Weighted Anderson clusters for the spin-1 Heisenberg asymmetric sawtooth chain

Each cell n ∈ ℤ has spins aₙ and bₙ of length 1 (ħ = 1), and

H = Σₙ [aₙ·bₙ + 0.25 bₙ·aₙ₊₁ + 2 aₙ·aₙ₊₁].

Bound the ground-state energy per cell, e, by sharing each coupling among its copies in a finite cluster, equally and then optimally.

Gaps come from the printed, rounded bounds.

If the translates of K add up to H, then e is at least K's lowest level. All bounds are verified and rounded outwards. On the consecutive sites a₁, b₁, a₂, equal shares give

K = a₁·b₁ + (1/4) b₁·a₂ + 2 a₁·a₂.

For total spin 1, with a₁ + b₁ of length 0, 1 or 2, the matrix is [[−2, −7√3/6, 0], [−7√3/6, −17/8, −7√15/24], [0, −7√15/24, −19/8]]. The sectors of K begin at −3.25 for total spin 0 (1 multiplet), −4.4282 for 1 (3), −√37/4 ≈ −1.521 for 2 (2) and 3.25 for 3 (1). The lowest is a root of 32λ³ + 208λ² + 278λ − 69. So e ≥ −4.429.

On the consecutive sites a₁, b₁, a₂, b₂, a₃ (written a₁…a₃), equal shares give

K = (1/2) (a₁·b₁ + a₂·b₂) + (1/8) (b₁·a₂ + b₂·a₃) + a₁·a₂ + a₂·a₃.

The lowest sectors of K begin at −3.507 for total spin 0 (6 multiplets), −3.8972 for 1 (15), −3.627 for 2 (15) and −2.954 for 3 (10). So e ≥ −3.898.

The lowest multiplet has ⟨a₁·b₁⟩ = −1.62 and ⟨a₂·b₂⟩ = −1.01; ⟨b₁·a₂⟩ = 0.952 and ⟨b₂·a₃⟩ = 0.905; ⟨a₁·a₂⟩ = −1.26 and ⟨a₂·a₃⟩ = −1.55. To first order, moving part of a positive coupling to a copy with a higher mean raises the level, though the joint optimum need not follow this for every copy. Optimizing and rounding gives

K = a₂·b₂ + 0.25 b₂·a₃ + a₁·a₂ + a₂·a₃.

The lowest sectors of K begin at −3.25 for total spin 0, −3.75 for 1, −3.75 for 2 and −3.75 for 3. So e ≥ −3.75. These shares leave b₁ out altogether.

Matrix-product states of bond dimension χ give e ≤ −3.452 (χ = 2), −3.526 (χ = 4), −3.549 (χ = 8), −3.556 (χ = 16) and −3.558 (χ = 32 to 48). For 8 of the 13 clusters tried, picked by their results, the table has the lower bound with equal shares, that level's total spin, and the bound with optimized shares. A gap is the distance to −3.558 as a fraction of |e| ≈ 3.558.

cluster | spins | states | equal shares | total spin | gap | optimized | gap | time
a₁b₁a₂ | 3 | 27 | −4.429 | 1 | 24% | −4.429 | 24% | 0.01 s
a₁…b₂ | 4 | 81 | −4.429 | 0 | 24% | −4.429 | 24% | 0.02 s
a₁…a₃ | 5 | 243 | −3.898 | 1 | 9.6% | −3.75 | 5.4% | 0.07 s
b₁…a₄ | 6 | 729 | −4.055 | 0 | 14% | −3.719 | 4.5% | 0.2 s
a₁…a₄ | 7 | 2187 | −3.802 | 1 | 6.9% | −3.683 | 3.5% | 0.3 s
a₁…b₄ | 8 | 6561 | −3.810 | 0 | 7.1% | −3.683 | 3.5% | 1 s
a₁…a₅ | 9 | 19683 | −3.739 | 1 | 5.1% | −3.632 | 2.1% | 5 s
b₁…b₅ | 9 | 19683 | −3.899 | 1 | 9.6% | −3.676 | 3.3% | 4 s

So −3.632 ≤ e ≤ −3.558. The lower bound comes from the row a₁…a₅, by a separate certificate that is not printed. Optimized, b₁…a₄ already beats the −3.739 of nine spins with equal shares. The cluster b₁…b₅, which cuts a₁·b₁, a₁·a₂ on the left and b₅·a₆, a₅·a₆ on the right, leaves an optimized gap of 0.118, which is 1.6 times the 0.074 of a₁…a₅, which cuts b₀·a₁, a₀·a₁ on the left and a₅·b₅, a₅·a₆ on the right. On a₁…a₄ optimizing gains 0.119. With the rest kept equal, reweighting aₙ·bₙ alone recovers 26% of the unrounded gain; bₙ·aₙ₊₁ alone, 0.4%; aₙ·aₙ₊₁ alone, 46% (separate gains need not add up).

On a₁…a₅, the rounded shares below, listed from left to right, prove e ≥ −3.642. This cluster's −3.632 in the table above uses the shares before rounding. At the optimum, some state of the lowest level gives all copies of a term one mean. The means are uncertified.

term | copies' means at equal shares | new shares | common mean at the optimum | trial state
aₙ·bₙ | −1.53, −1.23, −1.37, −1.07 | 0.01, 0.23, 0.39, 0.37 | −1.294 | −1.290
bₙ·aₙ₊₁ | 0.95, 0.88, 0.90, 0.92 | 0.02, −0.1, 0.15, 0.18 | 0.907 | 0.891
aₙ·aₙ₊₁ | −1.35, −1.23, −1.16, −1.58 | 0.24, 0.62, 0.78, 0.36 | −1.282 | −1.246

Periodic rings have the uncertified energies per cell −2.9173 for 3 cells (above [−3.632, −3.558]), −3.6611 for 4 (below) and −3.3612 for 5 (above).

With coupling J on aₙ·aₙ₊₁, the cluster a₁…a₃ has these rounded best shares. The upper bounds use χ ≤ 16.

J | equal-share bound | shares of aₙ·bₙ | bₙ·aₙ₊₁ | aₙ·aₙ₊₁ | e ≥ | e ≤
0.5 | −2.083 | 0.15, 0.85 | 0.1, 0.15 | 0.25, 0.25 | −2.0588 | −2.0503
1 | −2.572 | 0.25, 0.75 | 0, 0.25 | 0.5, 0.5 | −2.501 | −2.410
3 | −5.333 | −0.2, 1.2 | −0.4, 0.65 | 1.5, 1.5 | −5.115 | −4.839
4 | −6.800 | −0.25, 1.25 | −0.5, 0.75 | 2, 2 | −6.521 | −6.166